Quantum bond vibrations in the anion of dodecahexaene, C₁₂H₁₄⁻

In a Su–Schrieffer–Heeger model without Coulomb terms, 13 π electrons in all, each of spin ½, move on 12 carbon atoms, bonded along 1–2–3–4–5–6–7–8–9–10–11–12. The one-electron matrix h has −t on each of the 11 bonds, and each t is the coordinate of its own untruncated oscillator, with the potential (t − 1)²/κ and the quantum ω. In units of an unstrained bond's hopping, κ = 0.6 and ω = 0.05. Enclose the ground energy E, counted from the free oscillators' zero-point energy.

Bounds are rounded outwards (lower ones down, upper ones up), and both terms of a bond's energy are rounded so as to lower it. The tables' gaps come from the printed numbers.

At t = 1, det(x + h) = (x⁶ − x⁵ − 5x⁴ + 4x³ + 6x² − 3x − 1)(x⁶ + x⁵ − 5x⁴ − 4x³ + 6x² + 3x − 1). The occupied Hückel levels are −1.942, −1.771, −1.497, −1.136, −0.709, −0.241, 0.241, the last singly, which give −14.351. A Lewis structure that doubles 1–2, 3–4, 5–6, 7–8, 9–10, at t = 1.6, gives E ≤ −5·2.6 = −13.

At any geometry the electrons' energy is at least −tr|X| + μ, with X = h − μ, and tr|X| ≤ tr(A + XA⁻¹X)/2 for every matrix A > 0. That is quadratic in the t's, so H lies above a set of softened harmonic oscillators. For μ = 0 and a diagonal A, each atom adds −A/2. A bond gains −ct², with c the mean of 1/A on its two atoms, and its ground energy is −c/(1 − κc) + (ω/2)(√(1 − κc) − 1).
A = 2, as in McClelland's bound, gives E ≥ −12·1 − 11(0.7143 + 0.0041) = −19.9024. Better, take A = 1.5 on the two atoms with one bond and 2 on the ten atoms with two bonds:
two bonds of type 1–2: c = 7/12, 1 − κc = 13/20, energy −0.8975 − 0.0049
nine bonds of type 2–2: c = 1/2, 1 − κc = 7/10, energy −0.7143 − 0.0041
So E ≥ −(2·1.5 + 10·2)/2 − 2·0.9024 − 9·0.7184 = −19.7704.

From above, relaxing the bonds to t = 1 + κp, with p the bond order, moves the levels to −2.67, −2.45, −2.08, −1.61, −1.05, −0.39, 0.39, at an elastic cost of 2.897. From the unrounded levels, that determinant gives E ≤ −17.230, and mixing in states with one phonon and one electron–hole pair gives E ≤ −17.248 (20 ms). The tables give upper minus lower bound relative to the upper bound's gain over Hückel, here 2.897. The choice A = |X|, with μ at the Fermi level, makes the inequality exact at one geometry, but here μ lies on the half-filled level, so |X| is singular. The first two rows are worked above, and the last bound is a separate certificate with a full matrix A.
A | E ≥ | gap
a number | −19.9024 | 92%
by number of bonds | −19.7704 | 87%
optimized (10 ms) | −17.442 | 6.7%

The optimized A leaves frequencies of 0.23, 0.31, 0.38, 0.42, 0.47, 0.59, 0.74, 0.79, 0.81, 0.83, 0.84 times ω. Against the determinant it loses 0.212, 46% of that in the potential's minimum and 54% in zero-point energy, while the phonon admixture gains 0.018. Uncertified:
bonds | relaxed t | mean t in the lower bound
1–2, 11–12 | 1.51 | 1.51
2–3, 10–11 | 1.29 | 1.29
3–4, 9–10 | 1.42 | 1.42
4–5, 8–9 | 1.35 | 1.35
5–6, 7–8 | 1.39 | 1.38
6–7 | 1.37 | 1.37

one change | range of relaxed t | E ≥, optimized A | E ≤ | gap
ω = 0.03 | as above | −17.394 | −17.241 | 5.3%
ω = 0.3 | as above | −17.895 | −17.323 | 19%
ω = 0.5 | as above | −18.196 | −17.372 | 27%
ω = 1 | as above | −18.866 | −17.465 | 45%
κ = 0.1 | 1.05 to 1.08 | −14.890 | −14.832 | 12%
κ = 0.2 | 1.10 to 1.17 | −15.403 | −15.314 | 9.2%
κ = 0.3 | 1.15 to 1.25 | −15.912 | −15.797 | 8.0%
κ = 1.2 | 1.51 to 2.07 | −20.566 | −20.174 | 6.7%
κ = 1.5 | 1.60 to 2.36 | −22.174 | −21.649 | 7.2%